Pairing of 11 active neutrons in the orbits above ¹³²Sn: quasi-spin bounds

Above a frozen core, the model keeps six levels (f7/2, p3/2, p1/2, h9/2, f5/2, i13/2) at ε = 0, 0.9, 1.4, 1.6, 2, 2.7 MeV, with room for 4, 2, 1, 5, 3, 7 time-reversed pairs. Of the 11 neutrons, one in f5/2 stays unpaired (seniority 1), and its fixed energy 2 is left out. With p_j pairs in level j, and S₊ = Σ S_j₊ creating a pair in any state,
H = 1.8 p₂ + 2.8 p₃ + 3.2 p₄ + 4 p₅ + 5.4 p₆ − G S₊S₋, G = 0.3 MeV.
Bound the lowest energy E in this sector.

Bounds are rounded outwards (lower ones down, upper ones up), and the terms that go into them to the safe side. Gaps come from the printed numbers, unless stated otherwise.

Blocking leaves Ω = 4, 2, 1, 5, 2, 7 places for 5 pairs. The levels are quasi-spins 2, 1, 1/2, 5/2, 1, 7/2, with S_j₊S_j₋ = p_j(Ω_j − p_j + 1). The Fermi sea p = (4, 1, 0, 0, 0, 0) gives E ≤ 1.8 − 0.3·(4·1 + 1·2) = 0. The total quasi-spin is ≤ 21/2, so its Casimir gives S₊S₋ ≤ 5·17 = 85 and E ≥ 1.8 − 0.3·85 = −23.7. The state φ that attains 85 fills each level to 5/21, and has energy (5/21)·68.2 − 25.5 ≤ −9.26.

Pair vibrations (RPA). Close the lowest level, with four pairs and energy 0. Let b = S_j₋/√Ω_j above and S_j₊/√Ω_j below. Then b†b is at most the number of excitations and [b, b†] ≤ 1, so Bogoliubov's sum of squares for true bosons, if stable, still bounds H from below. Give the bosons the coupling 0.085, and bound the other 0.215 of G by the Casimir. The modes solve
4/z + 2/(1.8 − z) + 1/(2.8 − z) + 5/(3.2 − z) + 2/(4 − z) + 7/(5.4 − z) = 1/0.085.
At z = 1.094 the left side is at most 3.6564 + 2.8329 + 0.5862 + 2.3742 + 0.6883 + 1.6257 < 1/0.085, so this chemical potential is stable, and the root below that is ≤ 0.788. Its shift from the closed level gives the zero-point energy, and the extra pair counts at the chemical potential, so E ≥ 0 + 1.094 − (0.788 − 0) − 0.215·85 ≥ −17.97.

Cauchy–Schwarz. With weights w = 0.228, 0.136, 0.055, 0.229, 0.091, 0.261 of sum 1, S₊S₋ ≤ Σ S_j₊S_j₋/w_j, so H ≥ Σ f_j(p_j) with convex f_j:
f₁ = −(0.3/0.228) p(5 − p), increments −5.26, −2.63, 0, 2.63
f₂ = 1.8 p − (0.3/0.136) p(3 − p), increments −2.61, 1.80
f₃ = 2.8 p − (0.3/0.055) p(2 − p), increments −2.65
f₄ = 3.2 p − (0.3/0.229) p(6 − p), increments −3.35, −0.73, 1.89, 4.51, 7.13
f₅ = 4 p − (0.3/0.091) p(3 − p), increments −2.59, 4.00
f₆ = 5.4 p − (0.3/0.261) p(8 − p), increments −2.65, −0.35, 1.95, 4.25, 6.55, 8.85, 11.15
The 5 smallest increments end at −2.63 (next: −2.61) and give p = (2, 0, 1, 1, 0, 1), so E ≥ −7.895 + 0 − 2.655 − 3.351 + 0 − 2.646 ≥ −16.55.

Two-level pieces. Write H as a sum of five pieces, each with one step of the spectrum and a share of G, so that E is at least the sum of their minima. With q pairs above level k, a piece is tridiagonal in q, for two quasi-spins that Perron–Frobenius makes maximal.
k | piece | quasi-spins | q | lowest ≥
1 | 1.8 q − 0.108 S₊S₋ | 2, 17/2 | 1 to 5 | −3.008
2 | 1 q − 0.066 S₊S₋ | 3, 15/2 | 0 to 5 | −2.718
3 | 0.4 q − 0.027 S₊S₋ | 7/2, 7 | 0 to 5 | −1.239
4 | 0.8 q − 0.042 S₊S₋ | 6, 9/2 | 0 to 5 | −2.473
5 | 1.4 q − 0.057 S₊S₋ | 7, 7/2 | 0 to 5 | −3.581
Piece 1 has diagonal (−0.468, −0.504, −0.108, 0.72, 1.98) and off-diagonal −0.108·(√128, √270, √336, √260). Shifted by 3.008, its pivots are 2.54, 1.92, 1.26, 0.609, 0.0079 > 0.
Piece 2 has diagonal (−0.66, −0.782, −0.64, −0.234, 0.436, 1.37) and off-diagonal −0.066·(√150, √336, √468, √480, √330). Shifted by 2.718, its pivots are 2.06, 1.62, 1.17, 0.747, 0.355, 0.042 > 0.
Piece 3 has diagonal (−0.405, −0.41, −0.307, −0.096, 0.223, 0.65) and off-diagonal −0.027·(√210, √416, √540, √528, √350). Shifted by 1.239, its pivots are 0.834, 0.645, 0.462, 0.291, 0.140, 0.068 > 0.
Summing all five, E ≥ −13.02.

Barta. No off-diagonal element of H is positive, so E is at least the least local energy Hψ/ψ of any ψ > 0. With the amplitude Π x_j^p_j on each placement of the 5 pairs, Hψ/ψ = Σ 2ε_j p_j − G[5 + (Σ p_j/x_j)(Σ (Ω_j − p_j) x_j)]. For x = 1, 0.676, 0.575, 0.542, 0.485, 0.411, the five lowest of the 155 fillings p and the highest are
(0, 0, 0, 0, 0, 5): 27 − 0.3·(5 + 12.166·10.429) ≥ −12.57
(0, 0, 0, 3, 2, 0): 17.6 − 0.3·(5 + 9.659·9.888) ≥ −12.56
(0, 0, 0, 5, 0, 0): 16 − 0.3·(5 + 9.2251·9.774) ≥ −12.55
(0, 0, 1, 4, 0, 0): 15.6 − 0.3·(5 + 9.1193·9.741) ≥ −12.55
(0, 0, 0, 4, 1, 0): 16.8 − 0.3·(5 + 9.442·9.831) ≥ −12.55
(2, 0, 0, 0, 0, 3): 16.2 − 0.3·(5 + 9.2993·9.251) ≥ −11.11
So E ≥ −12.57.

The projected BCS state (S₁₊ + 0.71 S₂₊ + 0.59 S₃₊ + 0.56 S₄₊ + 0.49 S₅₊ + 0.41 S₆₊)⁵|blocked⟩/5! has a squared norm of about 176, the t⁵ coefficient of (1 + t)⁴ (1 + 0.5041 t)² (1 + 0.3481 t) (1 + 0.3136 t)⁵ (1 + 0.2401 t)² (1 + 0.1681 t)⁷. It has ⟨p⟩ ≈ 1.92, 0.612, 0.229, 1.05, 0.336, 0.856 and, from unrounded values, Σ 2ε_j⟨p_j⟩ ≤ 11.07484 and ⟨S₊S₋⟩ ≥ 76.33792, so E ≤ 11.07484 − 0.3·76.33792 ≤ −11.8265. Barta's least and greatest local energies Hψ/ψ for a converged ψ > 0 (155 components, 20 ms) give −11.8300 ≤ E ≤ −11.8299, with ⟨p⟩ ≈ 1.93, 0.612, 0.233, 1.05, 0.339, 0.846. That upper bound is a gain of 11.8299 MeV on the sea, of which this projected state misses 0.029%.

The column G = 0.3 gives the gap from each lower bound above to −11.8299, as a share of that gain. The other two use their own gains, and retuned, unrounded bounds.
method | G = 0.075 | G = 0.3 | G = 1.2 | time
Casimir | 1536% | 100% | 17% | <1 ms
bosons | 48% | 52% | 10% | 0.2 s
Cauchy–Schwarz | 182% | 40% | 25% | 90 ms
two-level pieces | 234% | 10% | 0.39% | 90 ms
Barta | 163% | 6.3% | 0.19% | 50 ms